Proving the ground-state spin of a seven-site cluster with 10 bonds as a hopping varies

The seven sites have one orbital each, and the 10 bonds are 1–2–3–4, 1–4, 1–5, 1–6, 1–7, 2–6, 2–7 and 3–5. The Hamiltonian is H = −t Σ hᵢⱼ + U Σ nᵢ↑nᵢ↓, where hᵢⱼ = Σσ (c†ᵢσ cⱼσ + h.c.) hops along a bond. Here t = 1 and U = 12, so energies are in units of t.

Let H(λ) be this Hamiltonian with the hopping on 1–2 multiplied by λ. E(S) is the finite model's lowest energy with eight electrons and total spin S. Which spin is lowest at each point of 1 ≤ λ ≤ 2.4?

Lower bounds are rounded down, intervals where the spin is proved are rounded inwards, and those that contain a crossing outwards. Percentages come from the printed intervals.

Values on a grid prove nothing in between, but each E is a minimum of functions linear in λ, and so is concave. It therefore lies above the chord through any two lower bounds, between their points, and below the straight line ⟨H(λ)⟩ of any one trial state, whose slope is that state's hopping energy on the scaled bonds per unit λ. The lower bounds below come from verified Cholesky factorizations (the numbers of multiplets are 490 for S = 0 and 588 for S = 1; 1 s in all), and the lines from the lowest state at each point, rounded upwards.

λ | E(0) ≥ | line above E(0) | E(1) ≥ | line above E(1) | other spins ≥
1 | 8.1998 | 8.4901 − 0.2902λ | 8.2372 | 8.5712 − 0.3338λ | 8.4250
1.3 | 8.0923 | 8.6409 − 0.4219λ | 8.0960 | 8.8704 − 0.5956λ | 8.2149
1.34 | 8.0751 | 8.6613 − 0.4373λ | 8.0717 | 8.9033 − 0.6205λ | 8.1857
1.4 | 8.0381 | 8.9938 − 0.6825λ | 8.0335 | 8.9464 − 0.652λ | 8.1414
1.5 | 7.9689 | 9.0195 − 0.7003λ | 7.9661 | 9.0048 − 0.6923λ | 8.0661
1.7 | 7.8253 | 9.0752 − 0.7351λ | 7.8218 | 9.0925 − 0.7474λ | 7.9103
2 | 7.5972 | 9.1687 − 0.7857λ | 7.5883 | 9.2017 − 0.8066λ | 7.6632
2.4 | 7.2698 | 9.3119 − 0.8508λ | 7.2517 | 9.354 − 0.8759λ | 7.3073

The lines above E(1) from λ = 2 and 2.4 meet at λ ≈ 2.1977, at a height of 7.4290. The nearest rival chord, under E(0), is at 7.4354 there and clears both ends too, so S = 1 on that whole interval. Between λ = 1.3 and 1.34, the chord under E(1) minus the line 8.6409 − 0.4219λ above E(0) goes from 0.00357 to −0.003854, which gives S = 0 from 1.3 up to 1.319. Between λ = 1.34 and 1.3, the chord under E(0) minus the line 8.9033 − 0.6205λ above E(1) goes from 0.00327 to −0.00435, which gives S = 1 from 1.34 down to 1.323. The points were chosen one at a time, each near the middle of a long stretch that was still open. Using every interval's chords and the lines from its two ends, they decide this much:

point added | proved | share of the range left open
1 and 2.4 | S = 0 on (1, 1.09); S = 1 on (2.32, 2.4) | 88%
2 | S = 0 on (1, 1.1); S = 1 on (1.96, 2.4) | 61%
1.5 | S = 0 on (1, 1.14); S = 1 on (1.49, 1.54) and (1.87, 2.4) | 49%
1.4 | S = 0 on (1, 1.17); S = 1 on (1.39, 1.54) and (1.87, 2.4) | 39%
1.7 | S = 0 on (1, 1.17); S = 1 on (1.39, 2.4) | 16%
1.3 | S = 0 on (1, 1.317); S = 1 on (1.36, 2.4) | 3.1%
1.34 | S = 0 on (1, 1.319); S = 1 on (1.323, 2.4) | 0.29%

The singlet and the triplet cross somewhere in 1.319 ≤ λ ≤ 1.323. At λ = 1.34 their lines' slopes are −0.4373 and −0.6205, so raising λ favours the triplet.